Ising model on the square lattice: how to share the energy among clusters

The infinite square lattice consists of the integer points (x, y), with metric R² = x² + y². Each site has a spin σ = ±1, and H = Σ J σᵢσⱼ, counting each pair once, with couplings labelled by symmetry class.

class | R² | example | pairs per site
1 | 1 | (0,0) to (1,0) | 2
2 | 2 | (0,0) to (1,1) | 2
3 | 4 | (0,0) to (2,0) | 2

Bound the ground-state energy per site, E₀, for (J₁, J₂, J₃) = (3, 3, 1), (5, 4, 2) and (8, 8, 7).

With spatial averages C = ⟨σᵢσⱼ⟩, the energy per site is E = 2J₁C₁ + 2J₂C₂ + 2J₃C₃. If a cluster's energy ε averages to E over its symmetry images, then E₀ ≥ min ε. Equal shares divide each coefficient by the number of such terms in the cluster. Optimized shares, from a linear program, move weight between terms that are congruent under the lattice's symmetries. Consistent marginals also allow differences of congruent products that are not in H, which average to zero too. Every bound is checked exactly on all states. The clusters need not be nested, and a site's letter also stands for its value.

sites | cluster | terms in C₁, C₂, C₃ | states up to symmetry
5 | a (0,−1), b (−1,0), c (0,0), d (1,0), e (0,1) | 4, 4, 2 | 12
6 | a (0,0), b (1,0), c (2,0), d (0,1), e (1,1), f (2,1) | 7, 4, 2 | 24
9 | a (0,0), b (1,0), c (2,0), d (0,1), e (1,1), f (2,1), g (0,2), k (1,2), l (2,2) | 12, 8, 6 | 102
10 | a (0,−1), b (2,−1), c (0,0), d (1,0), e (2,0), f (0,1), g (1,1), k (2,1), l (0,2), m (2,2) | 11, 8, 8 | 288
13 | a (1,−1), b (0,0), c (1,0), d (2,0), e (−1,1), f (0,1), g (1,1), k (2,1), l (3,1), m (0,2), o (1,2), p (2,2), r (1,3) | 16, 16, 10 | 1236

The 5-site cluster can be checked by hand. The table below lists its states up to symmetry and a flip of all spins, with their sums of the terms in C₁, C₂, C₃, and their energies.
For (3, 3, 1), equal shares for (C₁, C₂, C₃) are (3/2, 3/2, 1), which gives ε₁ ≥ −4.
For (5, 4, 2), equal shares are (5/2, 2, 2), which gives ε₂ ≥ −5.
For (8, 8, 7), equal shares are (4, 4, 7), which gives ε₃ ≥ −14.

abcde | sums of its terms | 2ε₁ | 2ε₂ | ε₃
+++++ | 4, 4, 2 | 28 | 44 | 46
++++− | 2, 0, 0 | 6 | 10 | 8
+++−− | 0, 0, −2 | −4 | −8 | −14
++−++ | −4, 4, 2 | 4 | 4 | 14
++−+− | −2, 0, 0 | −6 | −10 | −8
+−+−+ | 0, −4, 2 | −8 | −8 | −2

For (3, 3, 1), take σ = −1 only where y ≡ 0 mod 2 (2-site cell). Its moments (C₁, C₂, C₃) are (0, −1, 1), so E₀ ≤ −4. The table gives a lowest state of each cluster under equal shares, and its lower bounds. Gaps, in brackets, are relative to the ordering energy (a uniformly random configuration’s energy minus this one’s), 4. An entry “same” repeats the bound to its left.

sites | lowest state | equal | optimized | marginals
5 | +−+−+ | −4 | same | same
6 | +−++−+ | −34/7 (21%) | −14/3 (17%) | same
9 | ++−−−++−+ | −25/6 (4.2%) | −4 | same
10 | ++−−−+++−− | −62/11 (41%) | −22/5 (10%) | −4
13 | +−+−+−+−+−+−+ | −4 | same | same

So E₀ = −4. On 6 sites equal shares pick +−++−+, which, averaged over the cluster's symmetries, gives ⟨ad⟩ = 1 but ⟨ab⟩ = −1, although these are congruent. On 10 sites optimized shares still allow +++−−−++−− (2/5), ++−−−+++−− (1/5) and +−+−++−++− (2/5), which give ⟨afgk⟩ = −1/5 but ⟨abcf⟩ = −1.

For (5, 4, 2), take σ = −1 only where 2x + y ≡ 0, 1 mod 4 (4-site cell). Its moments are (−1/2, 0, 0), so E₀ ≤ −5. Gaps, in brackets, are relative to the ordering energy, 5. Consistent marginals gain nothing over optimized shares on these clusters.

sites | lowest state | equal | optimized
5 | ++−+− | −5 | same
6 | ++−−−+ | −58/7 (66%) | −22/3 (47%)
9 | ++−−−++−+ | −20/3 (33%) | −5
10 | +++−−−++−− | −74/11 (35%) | −6 (20%)
13 | ++−−+−−++−+−+ | −59/10 (18%) | −5

So E₀ = −5.

For (8, 8, 7), take σ = −1 only where x − y ≡ 0, 1 mod 4 (4-site cell). Its moments are (0, 0, −1), so E₀ ≤ −14. Gaps, in brackets, are relative to the ordering energy, 14. Consistent marginals gain nothing over optimized shares on these clusters.

sites | lowest state | equal | optimized
5 | +++−− | −14 | same
6 | ++−−−+ | −146/7 (49%) | −46/3 (9.5%)
9 | ++−++−−−+ | −14 | same
10 | +−−++−−++− | −202/11 (31%) | −74/5 (5.7%)
13 | ++−−+−−++−+−+ | −72/5 (2.9%) | −14

So E₀ = −14.

The linear programs for the two largest clusters took 0.1 s on 10 sites and 0.5 s on 13 sites.